# Turning a rounded numerical certificate into a proof: 6 electrons in 4 orbitals of difluorosilylene with its F1–Si–F3 angle at 85°

Difluorosilylene (F₂Si, SMILES F[Si]F, with its heavy atoms numbered from the left), with its F1–Si–F3 angle set to 85°. It lies in the yz plane. Bond lengths in Å: F1–Si 1.62. We keep 6 electrons in 4 localized RHF/cc-pVDZ orbitals, and freeze the other 26. Filled in the mean field: 1 = σ(F1–Si), 2 = p(F1), 3 = px(F1). Empty: 4 = px(Si). Only the repulsion integrals that round to at least 20 millihartree in size are kept, and the mean field of the others is included in h.

H = Σ h_pq E_pq + ½ Σ (pq|rs) (E_pq E_rs − δ_qr E_ps), where E_pq = a†_p↑ a_q↑ + a†_p↓ a_q↓. It is defined by these rounded integrals, in units of 10 millihartree, with h_pq = h_qp and (pq|rs) = (qp|rs) = (rs|pq). Any others are zero.
h11 = −515, h22 = −448, h33 = −441, h44 = −178, h12 = −2, h34 = 53
(11|11) = 98, (11|22) = 79, (11|33) = 78, (11|44) = 34, (22|22) = 87, (22|33) = 76, (22|44) = 29, (33|33) = 83, (33|44) = 31, (44|44) = 37
(12|12) = 10, (13|13) = 10, (23|23) = 4, (34|34) = 4
(11|34) = −9, (22|34) = −11, (33|34) = −12

Proved bounds are rounded outwards, and the gaps between them come from the printed numbers. Means, estimates and other approximate numbers below are rounded one at a time, so a list of them can miss its exact total in the last digit, and one that shows as zero may just be small.

Let E be the lowest energy of 6 electrons with total spin 0. A numerical solver can find a sum of squares that nearly equals H − L, but its output is inexact, so it proves nothing as it stands. The aim is to repair it while giving up as little of L as possible. We keep very few digits here, so that the cost of each step shows.

## A trial state

H is small enough to diagonalize numerically, so we use the ground state and its energy to choose a short trial state, allowing up to nine configurations and 30 determinants in all. For an upper bound, mix these configurations, where |2220⟩ means a†_1↑ a†_1↓ a†_2↑ a†_2↓ a†_3↑ a†_3↓ acting on the vacuum, and so on:
φ1 = |2220⟩
φ2 = |2202⟩
The determinant |2220⟩ has the energy −2·515 − 2·448 − 2·441 + 98 + 87 + 83 + 4·79 + 4·78 + 4·76 − 2·10 − 2·10 − 2·4 = −1656. By the Slater–Condon rules, the lower triangle of ⟨φi|H + 1656|φj⟩ is
φ1: 0
φ2: 4, 144
Take ψ = 50 φ1 − φ2. Then ⟨ψ|H + 1656|ψ⟩ = −256 and ⟨ψ|ψ⟩ = 2501, so E ≤ −1656 − 256/2501 ≤ −1656.10.

## The solver's answer

Let e_pqrs = E_pq E_rs − δ_qr E_ps, n_p = E_pp and T_pq = E_pq + E_qp, with numbers in place of subscripts, as in e1123, let N count the electrons, and let S² be the square of their total spin. P_pp = a_p↓ a_p↑ and P_pq = a_q↓ a_p↑ + a_p↓ a_q↑ remove singlet pairs. R_pq = (√2 a_q↑ a_p↑, a_q↓ a_p↑ + a_q↑ a_p↓, √2 a_q↓ a_p↓) removes a triplet pair. Products of vectors are summed over their components. We give the solver a small penalty, refined over three runs, that favours using fewer operators. Here we let the solver use only the P and R and their adjoints. The solver says that H − L ≈ Σ G_XY X†Y + Z, with L = −1656.13, where
Z = (N − 6)(−141.9 + 48 n2 + 20.5 n3 − 22.5 n4 − 2 T12 − 11 T34) + 6.8 S²
vanishes on the states in question. G should be positive semidefinite, which would make the first part a sum of squares. It has these blocks, shown by their lower triangles.

Block 1:
P11: 0
P22: 0, 0
P33: 0, 0, 0.1
P44: −0.1, −0.1, 2.7, 92.1
P34: 0, 0, 0.3, 11.7, 1.5

Block 2:
R34: 9

Block 3:
P11†: 108.2
P22†: 10, 1.2
P33†: 10, 4, 52.1
P44†: 0.1, 0.1, 1.3, 0.1
P12†: 2, 2, 0, 0, 25.6
P34†: 0, 0, −1.3, −0.7, 0, 22.1

Block 4:
P13†: 38.8
P14†: 1, 33.3
P23†: 1, 0, 10.8
P24†: 0, 1, 0, 6.8

Block 5:
R12†: 8.8

Block 6:
R13†: 22
R14†: 1, 26.5
R23†: 1, 0, 0
R24†: 0, 1, 0, 0

Block 7:
R34†: 3.8

## What is wrong with it

First, the identity isn't exact. To find the error ε = H − L − Z − Σ G X†Y, put everything in normal order, using
P_pr†P_qs = e_pqrs + e_psrq, halved for each P with two equal indices
R_pr†R_qs = e_pqrs − e_psrq
The adjoints of P and R give the same two-electron terms, along with one-electron terms and constants from their commutators. An operator and its adjoint have the same mean in a real state, so we count them together. For example, here are a few coefficients in H, less those in Z and in each block that has them:
e1133: 78 − 17.1 − 38.8 − 22 = 0.1
e1144: 34 + 25.9 − 33.3 − 26.5 = 0.1
e2233: 76 − 65.1 − 10.8 = 0.1
e2244: 29 − 22.1 − 6.8 = 0.1
Altogether,
ε = 1.73 − 0.4 E11 − 0.4 E22 − 0.5 E33 − 0.5 E44 + 0.1 e1133 + 0.1 e1144 + 0.1 e2233 + 0.1 e2244

Second, an optimal G has eigenvalues at zero, and rounding pushes some of them below it. The blocks' lowest eigenvalues, rounded down and checked exactly, are −0.034, 9, −0.042, 6.762, 8.8, −0.046 and 3.8.

## The crudest repair

The mean of each E is at most 2 in size, and that of each e at most 4. Adding up the sizes of the coefficients gives ε ≥ 1.73 − 2·1.8 − 4·0.4 = −3.47. A block whose lowest eigenvalue is −η is at least −η Σ X†X, and each X†X is at most its largest eigenvalue:
block 1: Σ X†X ≤ 1 + 1 + 1 + 1 + 2 = 6
block 3: Σ X†X ≤ 1 + 1 + 1 + 1 + 2 + 2 = 8
block 6: Σ X†X ≤ 6 + 6 + 6 + 6 = 24
So E ≥ −1656.13 − 3.47 − 6·0.034 − 8·0.042 − 24·0.046 = −1661.244.

## Using the number of pairs

That allows every term of ε to be as bad as the limits of 2 and 4 permit, all at once, although its mean in ψ is only about −0.07. A better way is to treat ε like a Hamiltonian. For a fixed number of particles it is a constant plus a sum over pairs, with its one-particle part shared among each particle's partners. So it is at least that constant, plus the number of singlet pairs times the lowest singlet eigenvalue of that two-particle matrix, and the same for triplets. Here the electrons form 6 singlet and 9 triplet pairs, and the 2 holes 1 and 0. With the eigenvalues rounded down,
by electrons, ε ≥ 1.73 − 6·0.2 − 9·0.2 = −1.27
by holes, ε ≥ −0.27

The same method applies to the sum of the terms −η Σ X†X, whose mean in ψ is about −0.14. By electrons, it is at least −1.44 − 6·0.008 + 9·0.052 = −1.02. By holes, it is at least −0.204 − 0.016 = −0.22. So E ≥ −1656.13 − 0.27 − 0.22 = −1656.62.

## Letting the pair blocks absorb the errors

An error only matters in the directions where G is nearly zero. Elsewhere G can absorb it for nothing. The blocks of P and R are themselves a two-particle matrix for electrons, and those of their adjoints are one for holes. So add ε, and the terms −η Σ X†X of all the other blocks, to one of these before taking its lowest eigenvalues.
With blocks 1 and 2, by electrons, the sum is at least 0.29 − 6·0.162 − 9·0.028 = −0.934.
With blocks 3, 4, 5, 6 and 7, by holes, the sum is at least −0.474 − 0.005 = −0.479.
So E ≥ −1656.13 − 0.479 = −1656.609.
We try the remaining repairs only by holes.

## Raising only the cheap diagonal entries

Adding η to every diagonal entry of a block costs η times the mean of Σ X†X. It may be cheaper to raise only the entries that its negative directions need, and among those to prefer an X†X with a small mean in ψ.
In block 1 the means are about 1.00, 1.00, 1.00, 0.00 and 0.00. Adding 0.01 for P11, 0.01 for P22, 0.01 for P33 and 0.18 for P34 makes it positive.
With these in place of the terms in η, the sum by holes is at least −0.66 − 0.028 = −0.688. So E ≥ −1656.13 − 0.688 = −1656.818.

## Writing out the squares instead

Another way to make a block positive is to write it as explicit squares. Complete the square on its largest diagonal entry, round the coefficients, and repeat until only rounding errors are left. Squares are positive however they are rounded, and what is left of the block joins ε.
block 1: 92.1|P44 + 0.03 P33 + 0.13 P34|²
With no terms in η, the sum by holes is then at least −0.36587 − 0.051 = −0.41687. So E ≥ −1656.13 − 0.41687 = −1656.54687.

## What each repair costs

| repair | loss from L, in millihartree |
| --- | --- |
| adding up the sizes | 51.1 |
| counting pairs | 4.90 |
| absorbing the errors | 4.79 |
| raising only the cheap entries | 6.88 |
| writing out the squares | 4.17 |

## Result

So, rounding outwards, −1656.55 ≤ E ≤ −1656.10 is proved for this Hamiltonian. The window is 0.45 wide (about 4.5 millihartree). Diagonalizing in floating point gives E ≈ −1656.13, which isn't part of the proof.

# The same method for 6 electrons in 4 orbitals of difluorosilylene with its F1–Si–F3 angle at 105°

Difluorosilylene (F₂Si, SMILES F[Si]F, with its heavy atoms numbered from the left), with its F1–Si–F3 angle set to 105°. It lies in the yz plane. Bond lengths in Å: F1–Si 1.62. We keep 6 electrons in 4 localized RHF/cc-pVDZ orbitals, and freeze the other 26. Filled in the mean field: 1 = σ(F1–Si), 2 = p(F1), 3 = px(F1). Empty: 4 = px(Si). Only the repulsion integrals that round to at least 20 millihartree in size are kept, and the mean field of the others is included in h.

H = Σ h_pq E_pq + ½ Σ (pq|rs) (E_pq E_rs − δ_qr E_ps), where E_pq = a†_p↑ a_q↑ + a†_p↓ a_q↓. It is defined by these rounded integrals, in units of 10 millihartree, with h_pq = h_qp and (pq|rs) = (qp|rs) = (rs|pq). Any others are zero.
h11 = −517, h22 = −448, h33 = −443, h44 = −178, h34 = 53
(11|11) = 98, (11|22) = 79, (11|33) = 78, (11|44) = 34, (22|22) = 86, (22|33) = 76, (22|44) = 30, (33|33) = 83, (33|44) = 31, (44|44) = 37
(12|12) = 10, (13|13) = 10, (23|23) = 4, (34|34) = 4
(11|34) = −9, (22|34) = −11, (33|34) = −12

Let E be the lowest energy of 6 electrons with total spin 0.

## A trial state

H is small enough to diagonalize numerically, so we use the ground state and its energy to choose a short trial state, allowing up to nine configurations and 30 determinants in all. For an upper bound, mix these configurations, where |2220⟩ means a†_1↑ a†_1↓ a†_2↑ a†_2↓ a†_3↑ a†_3↓ acting on the vacuum, and so on:
φ1 = |2220⟩
φ2 = |2202⟩
The determinant |2220⟩ has the energy −2·517 − 2·448 − 2·443 + 98 + 86 + 83 + 4·79 + 4·78 + 4·76 − 2·10 − 2·10 − 2·4 = −1665. By the Slater–Condon rules, the lower triangle of ⟨φi|H + 1665|φj⟩ is
φ1: 0
φ2: 4, 152
Take ψ = 50 φ1 − φ2. Then ⟨ψ|H + 1665|ψ⟩ = −248 and ⟨ψ|ψ⟩ = 2501, so E ≤ −1665 − 248/2501 ≤ −1665.09.

## The solver's answer

Here we let the solver use only the P and R and their adjoints. The solver says that H − L ≈ Σ G_XY X†Y + Z, with L = −1665.12, where
Z = (N − 6)(−133.9 − 2.3 n1 + 48.7 n2 + 19.2 n3 − 22.8 n4 − 11 T34) + 8.3 S²
vanishes on the states in question. G should be positive semidefinite, which would make the first part a sum of squares. It has these blocks, shown by their lower triangles.

Block 1:
P11: 0
P22: 0, 0
P33: 0, 0, 0.1
P44: −0.1, −0.1, 2.6, 95.1
P34: 0, 0, 0.3, 11.7, 1.4

Block 2:
R34: 8.7

Block 3:
P11†: 115
P22†: 10, 1
P33†: 10, 4, 57.1
P44†: 0.1, 0.1, 1.4, 0.1
P34†: 0, 0, −1.3, −0.7, 24.1

Block 4:
P12†: 27.5

Block 5:
P13†: 41.8
P14†: 1, 35.8

Block 6:
P23†: 12.3

Block 7:
P24†: 8.3

Block 8:
R12†: 9.2

Block 9:
R13†: 23.5
R14†: 1, 27.5

Block 10:
R34†: 4.6

## What is wrong with it

First, the identity isn't exact.
For example, here are a few coefficients in H, less those in Z and in each block that has them:
e1122: 79 − 42.25 − 27.5 − 9.2 = 0.05
e1133: 78 − 12.75 − 41.8 − 23.5 = −0.05
e3344: 31 + 7.75 − 1.4 − 8.7 − 24.1 − 4.6 = −0.05
e3443: 4 + 8.3 − 1.4 + 8.7 − 24.1 + 4.6 = 0.1
e4444: 18.5 + 29.025 − 47.55 − 0.05 = −0.075
Altogether,
ε = 0.12 − 0.125 E11 − 0.125 E22 + 0.275 E33 + 0.275 E44 + 0.025 e1111 + 0.05 e1122 − 0.05 e1133 − 0.05 e1144 + 0.025 e2222 − 0.05 e2233 − 0.05 e2244 − 0.075 e3333 − 0.05 e3344 + 0.1 e3443 − 0.075 e4444

Second, an optimal G has eigenvalues at zero, and rounding pushes some of them below it. The blocks' lowest eigenvalues, rounded down and checked exactly, are −0.051, 8.7, −0.047, 27.5, 35.637, 12.3, 8.3, 9.2, 23.263 and 4.6.

## The crudest repair

Adding up the sizes of the coefficients gives ε ≥ 0.12 − 2·0.8 − 4·0.6 = −3.88. A block whose lowest eigenvalue is −η is at least −η Σ X†X, and each X†X is at most its largest eigenvalue:
block 1: Σ X†X ≤ 1 + 1 + 1 + 1 + 2 = 6
block 3: Σ X†X ≤ 1 + 1 + 1 + 1 + 2 = 6
So E ≥ −1665.12 − 3.88 − 6·0.051 − 6·0.047 = −1669.588.

## Using the number of pairs

That allows every term of ε to be as bad as the limits of 2 and 4 permit, all at once, although its mean in ψ is only about −0.08. A better way is to treat ε like a Hamiltonian. Here the electrons form 6 singlet and 9 triplet pairs, and the 2 holes 1 and 0. With the eigenvalues rounded down,
by electrons, ε ≥ 0.12 − 6·0.04 − 9·0.04 = −0.48
by holes, ε ≥ −0.48 + 0.4 = −0.08

The same method applies to the sum of the terms −η Σ X†X, whose mean in ψ is about −0.20. By electrons, it is at least −0.282 − 6·0.159 + 9·0.018 = −1.074. By holes, it is at least −0.306 + 0.004 = −0.302. So E ≥ −1665.12 − 0.08 − 0.302 = −1665.502.

## Letting the pair blocks absorb the errors

The blocks of P and R are themselves a two-particle matrix for electrons, and those of their adjoints are one for holes. So add ε, and the terms −η Σ X†X of all the other blocks, to one of these before taking its lowest eigenvalues.
With blocks 1 and 2, by electrons, the sum is at least −0.162 − 6·0.048 + 9·0.008 = −0.378.
With blocks 3, 4, 5, 6, 7, 8, 9 and 10, by holes, the sum is at least −0.786 + 0.406 = −0.38.
So E ≥ −1665.12 − 0.378 = −1665.498.
We try the remaining repairs only by electrons.

## Raising only the cheap diagonal entries

In block 3 the means are about 0.00, 0.00, 0.00, 1.00 and 0.00. Adding 0.05 for P22† makes it positive.
With these in place of the terms in η, the sum by electrons is at least 0.07 − 6·0.037 − 9·0.02 = −0.332. So E ≥ −1665.12 − 0.332 = −1665.452.

## Writing out the squares instead

block 3: 115|P11† + 0.09 P22† + 0.09 P33†|² + 56.2|P33† + 0.05 P22† + 0.02 P44† − 0.02 P34†|² + 24.1|P34† − 0.03 P44†|²
With no terms in η, the sum by electrons is then at least 0.02737 − 6·0.479 − 9·0.046 = −3.26063. So E ≥ −1665.12 − 3.26063 = −1668.38063.

## What each repair costs

| repair | loss from L, in millihartree |
| --- | --- |
| adding up the sizes | 44.7 |
| counting pairs | 3.82 |
| absorbing the errors | 3.78 |
| raising only the cheap entries | 3.32 |
| writing out the squares | 32.6 |

## Result

So, rounding outwards, −1665.46 ≤ E ≤ −1665.09 is proved for this Hamiltonian. The window is 0.37 wide (about 3.7 millihartree). Diagonalizing in floating point gives E ≈ −1665.12, which isn't part of the proof.

# The same method for 6 electrons in 4 orbitals of difluorosilylene with its F1–Si–F3 angle at 145°

Difluorosilylene (F₂Si, SMILES F[Si]F, with its heavy atoms numbered from the left), with its F1–Si–F3 angle set to 145°. It lies in the yz plane. Bond lengths in Å: F1–Si 1.62. We keep 6 electrons in 4 localized RHF/cc-pVDZ orbitals, and freeze the other 26. Filled in the mean field: 1 = σ(F1–Si), 2 = pz(F1), 3 = px(F1). Empty: 4 = px(Si). Only the repulsion integrals that round to at least 20 millihartree in size are kept, and the mean field of the others is included in h.

H = Σ h_pq E_pq + ½ Σ (pq|rs) (E_pq E_rs − δ_qr E_ps), where E_pq = a†_p↑ a_q↑ + a†_p↓ a_q↓. It is defined by these rounded integrals, in units of 10 millihartree, with h_pq = h_qp and (pq|rs) = (qp|rs) = (rs|pq). Any others are zero.
h11 = −515, h22 = −446, h33 = −442, h44 = −179, h12 = 3, h34 = 53
(11|11) = 99, (11|22) = 79, (11|33) = 78, (11|44) = 34, (22|22) = 85, (22|33) = 76, (22|44) = 30, (33|33) = 83, (33|44) = 31, (44|44) = 37
(12|12) = 10, (13|13) = 10, (23|23) = 4, (34|34) = 4
(11|34) = −10, (22|34) = −11, (33|34) = −13
(13|14) = −2

Let E be the lowest energy of 6 electrons with total spin 0.

## A trial state

H is small enough to diagonalize numerically, so we use the ground state and its energy to choose a short trial state, allowing up to nine configurations and 30 determinants in all. For an upper bound, mix these configurations, where |2220⟩ means a†_1↑ a†_1↓ a†_2↑ a†_2↓ a†_3↑ a†_3↓ acting on the vacuum, and so on:
φ1 = |2220⟩
φ2 = |2202⟩
The determinant |2220⟩ has the energy −2·515 − 2·446 − 2·442 + 99 + 85 + 83 + 4·79 + 4·78 + 4·76 − 2·10 − 2·10 − 2·4 = −1655. By the Slater–Condon rules, the lower triangle of ⟨φi|H + 1655|φj⟩ is
φ1: 0
φ2: 4, 148
Take ψ = 50 φ1 − φ2. Then ⟨ψ|H + 1655|ψ⟩ = −252 and ⟨ψ|ψ⟩ = 2501, so E ≤ −1655 − 252/2501 ≤ −1655.10.

## The solver's answer

Here we let the solver use only the P and R and their adjoints. The solver says that H − L ≈ Σ G_XY X†Y + Z, with L = −1655.11, where
Z = (N − 6)(−136 − 1.2 n1 + 47.8 n2 + 19.9 n3 − 22 n4 + 3 T12 − 11 T34) + 8 S²
vanishes on the states in question. G should be positive semidefinite, which would make the first part a sum of squares. It has these blocks, shown by their lower triangles.

Block 1:
P11: 0
P22: 0, 0
P33: 0, 0, 0.1
P44: −0.1, −0.1, 2.5, 93
P34: 0, 0, 0.3, 10.7, 1.2

Block 2:
R34: 8.2

Block 3:
P11†: 113.3
P22†: 10, 1.3
P33†: 10, 4, 55.1
P44†: 0.1, 0.1, 1.5, 0
P12†: −3, −3, 0, 0, 27.2
P34†: −2, 0, −2.3, 0.3, 0, 23.3

Block 4:
P13†: 40.6
P14†: −0.5, 34.6
P23†: −1.5, 0, 12.1
P24†: 0, −1.5, 0, 8.1

Block 5:
R12†: 9.2

Block 6:
R13†: 22.6
R14†: 1.5, 26.6
R23†: −1.5, 0, 0.1
R24†: 0, −1.5, 0, 0.1

Block 7:
R34†: 4.3

## What is wrong with it

First, the identity isn't exact.
For example, here are a few coefficients in H, less those in Z and in each block that has them:
e1111: 49.5 + 7.2 − 56.65 = 0.05
e1133: 78 − 14.7 − 40.6 − 22.6 = 0.1
e2222: 42.5 − 41.8 − 0.65 = 0.05
e2233: 76 − 63.7 − 12.1 − 0.1 = 0.1
e3344: 31 + 6.1 − 1.2 − 8.2 − 23.3 − 4.3 = 0.1
Altogether,
ε = 0.21 − 0.1 E11 − 0.1 E22 − 0.4 E33 + 0.05 e1111 + 0.1 e1133 + 0.05 e2222 + 0.1 e2233 + 0.1 e3344

Second, an optimal G has eigenvalues at zero, and rounding pushes some of them below it. The blocks' lowest eigenvalues, rounded down and checked exactly, are −0.04, 8.2, −0.047, 8.015, 9.2, −0.002 and 4.3.

## The crudest repair

Adding up the sizes of the coefficients gives ε ≥ 0.21 − 2·0.6 − 4·0.4 = −2.59. A block whose lowest eigenvalue is −η is at least −η Σ X†X, and each X†X is at most its largest eigenvalue:
block 1: Σ X†X ≤ 1 + 1 + 1 + 1 + 2 = 6
block 3: Σ X†X ≤ 1 + 1 + 1 + 1 + 2 + 2 = 8
block 6: Σ X†X ≤ 6 + 6 + 6 + 6 = 24
So E ≥ −1655.11 − 2.59 − 6·0.04 − 8·0.047 − 24·0.002 = −1658.364.

## Using the number of pairs

That allows every term of ε to be as bad as the limits of 2 and 4 permit, all at once, although its mean in ψ is only about 0.01. A better way is to treat ε like a Hamiltonian. Here the electrons form 6 singlet and 9 triplet pairs, and the 2 holes 1 and 0. With the eigenvalues rounded down,
by electrons, ε ≥ 0.21 − 6·0.16 − 9·0.04 = −1.11
by holes, ε ≥ 0.41 − 0.4 = 0.01

The same method applies to the sum of the terms −η Σ X†X, whose mean in ψ is about −0.17. By electrons, it is at least −0.424 − 6·0.132 + 9·0.038 = −0.874. By holes, it is at least −0.24 − 0.014 = −0.254. So E ≥ −1655.11 + 0.01 − 0.254 = −1655.354.

## Letting the pair blocks absorb the errors

The blocks of P and R are themselves a two-particle matrix for electrons, and those of their adjoints are one for holes. So add ε, and the terms −η Σ X†X of all the other blocks, to one of these before taking its lowest eigenvalues.
With blocks 1 and 2, by electrons, the sum is at least −0.214 − 6·0.139 + 9·0.002 = −1.03.
With blocks 3, 4, 5, 6 and 7, by holes, the sum is at least 0.17 − 0.327 = −0.157.
So E ≥ −1655.11 − 0.157 = −1655.267.
We try the remaining repairs only by holes.

## Raising only the cheap diagonal entries

In block 1 the means are about 1.00, 1.00, 1.00, 0.00 and 0.00. Adding 0.01 for P11, 0.01 for P22 and 0.1 for P34 makes it positive.
With these in place of the terms in η, the sum by holes is at least 0.19 − 0.335 = −0.145. So E ≥ −1655.11 − 0.145 = −1655.255.

## Writing out the squares instead

block 1: 93|P44 + 0.03 P33 + 0.12 P34|²
With no terms in η, the sum by holes is then at least 0.1479 − 0.369 = −0.2211. So E ≥ −1655.11 − 0.2211 = −1655.3311.

## What each repair costs

| repair | loss from L, in millihartree |
| --- | --- |
| adding up the sizes | 32.5 |
| counting pairs | 2.44 |
| absorbing the errors | 1.57 |
| raising only the cheap entries | 1.45 |
| writing out the squares | 2.21 |

## Result

So, rounding outwards, −1655.26 ≤ E ≤ −1655.10 is proved for this Hamiltonian. The window is 0.16 wide (about 1.6 millihartree). Diagonalizing in floating point gives E ≈ −1655.11, which isn't part of the proof.